Weighted clusters for the spin-1/2 Heisenberg model on the rectangular lattice, J = (1, 0.3)

Spins 1/2 sit on the infinite rectangular lattice (a square lattice of coupled chains). Its 2D cell has one site (A), and A(1,0) is A shifted by (1,0) cells. Each cell's two bonds form two symmetry classes:
class 1, J₁ = 1: A–A(1,0) (making chains)
class 2, J₂ = 0.3: A–A(0,1) (making chains)
H = Σ J Sᵢ·Sⱼ counts each bond once, with ħ = 1. Bound the ground-state energy per site, e.

Bounds are rounded outwards (lower ones down, upper ones up). Unless stated otherwise, gaps and percentages come from the printed numbers.

Let c₁, c₂ be the means of ⟨S·S⟩ over each class. Then e = c₁ + 0.3 c₂. Adding angular momenta shows 2c₁ ≥ −1 on a two-arm star (A, A(1,0), A(−1,0)) and 2c₁ + c₂ ≥ −5/4 on a three-arm star (A, A(1,0), A(−1,0), A(0,1)). Multiplying by 0.2 and 0.3 and summing gives e ≥ −0.5750.

Any state bounds e from above. These repeat a unit along the given cell vectors, perhaps with commuting or disjoint gates on top, so that interval arithmetic can evaluate them on the infinite lattice.
optimized unit | repeated by | e ≤
two unentangled spins | (1,1) (1,−1) | −0.325 + 10⁻⁶
two spins with 4 commuting gates exp(−iθSᶻSᶻ), one a bond, in local axes | (1,1) (1,−1) | −0.4535
one 14-site cluster | (3,1) (2,−4) | −0.4539
one 14-site cluster joined by one 4-site gate | (4,−2) (1,3) | −0.4635

For Anderson's cluster bound, spread one cell's total couplings, 1 for c₁ and 0.3 for c₂, over the matching terms in a cluster, to make an operator W. Averaged over its symmetry copies, ⟨W⟩ = e in the ground state, so e ≥ λ for its lowest eigenvalue λ. The weights can be tuned, and other terms added with weights that cancel over equivalent places, since neither changes that average. These are six of 45 clusters tried with tuned weights, each the best trade-off of bound and simplicity in its size range, except IV, picked as a weaker contrast:
I, A with its four neighbours: A, A(0,1), A(0,−1), A(1,0), A(−1,0)
II, A with its four neighbours and two further sites: A, A(0,1), A(0,−1), A(1,0), A(−1,0), A(2,0), A(−2,0)
III, A with its four neighbours and six further sites: A, A(0,1), A(0,−1), A(1,0), A(−1,0), A(2,0), A(−2,0), A(1,1), A(1,−1), A(−1,1), A(−1,−1)
IV, a class-1 bond with its six neighbours and four further sites: A, A(1,0), A(−1,0), A(2,0), A(0,1), A(0,−1), A(1,1), A(1,−1), A(−1,1), A(−1,−1), A(2,1), A(2,−1)
V, A with its four neighbours and eight further sites: A, A(0,1), A(0,−1), A(1,0), A(−1,0), A(2,0), A(−2,0), A(3,0), A(−3,0), A(1,1), A(1,−1), A(−1,1), A(−1,−1)
VI, a class-1 bond with its six neighbours and eight further sites: A, A(1,0), A(−1,0), A(2,0), A(−2,0), A(3,0), A(−3,0), A(4,0), A(0,1), A(0,−1), A(1,1), A(1,−1), A(−1,1), A(−1,−1), A(2,1), A(2,−1)

The table has certified lower bounds on e, with the number of free weights in brackets. The gap is from a row's best bound to the best trial state's energy, relative to that energy's magnitude, 0.4635.
cluster | sites | bonds by class | equal weights | tuned weights | added pair terms | added four-site terms | gap | seconds
I | 5 | 2+2 | −0.5419 | none free | none free | none free | 17% | <0.1
II | 7 | 4+2 | −0.5897 | −0.5269 (1) | −0.5265 (2) | none free | 14% | <0.1
III | 11 | 8+6 | −0.5283 | −0.5082 (3) | −0.4994 (9) | −0.4987 (71) | 7.6% | 1
IV | 12 | 9+8 | −0.5645 | −0.5238 (4) | −0.5205 (11) | −0.5205 (139) | 12% | 3
V | 13 | 10+6 | −0.5444 | −0.5037 (4) | −0.4982 (15) | not run | 7.5% | 1
VI | 16 | 13+8 | −0.5445 | −0.4991 (6) | −0.4937 (25) | not run | 6.5% | 24
On VI, tuned weights close 56% of the gap from −0.5445 and added pair terms 6.7%. The 11 sites of III beat the 12 of IV by 0.0218.

Number the sites of VI from 1 to 16. Each row's terms share its weight evenly.
for | terms | equal weight | mean in a ground state of that W | tuned weight
c₁ | 1–2 | 1/13 | −0.335 | 0.26
c₁ | 1–3, 2–4 | 2/13 | −0.483 | 0.41
c₁ | 3–5, 4–6 | 2/13 | −0.259 | 0.18
c₁ | 5–7, 6–8 | 2/13 | −0.674 | 0.04
c₁ | 9–11, 10–12 | 2/13 | −0.287 | 0.05
c₁ | 9–13, 10–14, 11–15, 12–16 | 4/13 | −0.601 | 0.06
c₂ | 1–9, 1–10, 2–11, 2–12 | 0.15 | −0.220 | 0.22
c₂ | 3–13, 3–14, 4–15, 4–16 | 0.15 | −0.259 | 0.08
Equal weights let c₁ be −0.674 on 5–7 but −0.259 on the equivalent 3–5. Tuning gives these two terms the weights 0.020 and 0.090, and both means become −0.433 in a mixture of the tuned W's lowest states. For total Sᶻ = 0, 1, 2, 3, 4, W's lowest levels are −0.4991, −0.4948, −0.4861, −0.4717, −0.4395, and no other sector goes below the least of them. With these rounded weights, interval Cholesky factorization proves W ≥ −0.4992, so e ≥ −0.4992. The table's −0.4991 comes from a separate certificate, with the weights tuned to seven decimals.

That optimum still tells apart operators that the lattice makes equivalent. Added terms equalize the sets (a) and (b) in turn, each the best of up to four tried, using six of the 19 further free weights.
set | added terms | mean just before its turn | weight
(a) | S·S on 1–15, 1–16, 2–13, 2–14 | −0.164 | 0.03
(a) | S·S on 3–11, 3–12, 4–9, 4–10 | −0.175 | 0.02
(a) | S·S on 5–9, 5–10, 6–11, 6–12 | −0.208 | −0.01
(a) | S·S on 7–13, 7–14, 8–15, 8–16 | −0.322 | −0.04
(b) | S·S on 1–4, 2–3 | 0.199 | −0.03
(b) | S·S on 1–5, 2–6 | 0.197 | 0.03
(b) | S·S on 3–7, 4–8 | 0.190 | −0.07
(b) | S·S on 9–15, 10–16, 11–13, 12–14 | 0.244 | 0.07
The eight earlier weights are now 0.24, 0.42, 0.21, 0.03, 0.05, 0.05, 0.18, 0.12. With this rounding, W ≥ −0.4940, so e ≥ −0.4940, a gain of 0.0052. With unrounded weights, the two steps bring 49% and 51% of the gain. The table's −0.4937 comes from a separate certificate, with all 25 free weights tuned to seven decimals.

The best lower bound is the table's entry for VI with added pair terms, whose certificate isn't printed. So −0.4937 ≤ e ≤ −0.4635, which is 0.1385 to 0.1687 below the unentangled state's −0.325. Quantum Monte Carlo on 900 sites at temperature 1/40 gives an uncertified −0.4772 ± 0.0001, 55% of the way from the lower bound to the upper.
uncertified mean | optimum of cluster VI | best trial state | difference × coefficient in e
c₁ | −0.4306 | −0.4252 | 0.0054
c₂ | −0.2103 | −0.1277 | 0.0248
The last column adds up to 0.0302, which is cluster VI's gap.

Retuning cluster V, without added terms, at other values of J₂ gives these bounds, beside its uncertified means:
J₂ | e ≥ | c₁ | c₂
−0.3 | −0.4922 | −0.44 | 0.16
−0.1 | −0.4648 | −0.45 | 0.11
0.1 | −0.4668 | −0.45 | −0.14
0.5 | −0.5544 | −0.41 | −0.28
0.7 | −0.6160 | −0.38 | −0.33
1.1 | −0.7622 | −0.33 | −0.39
Used as a trial state at another J₂, the original ground state has energy e + (c₂)(J₂ − 0.3), which can't be below that row's bound. Since e ≤ −0.4635, J₂ = 1.1 gives c₂ ≥ (−0.7622 + 0.4635)/0.8 ≥ −0.374 and J₂ = −0.1 gives c₂ ≤ (−0.4648 + 0.4635)/(−0.4) ≤ 0.004.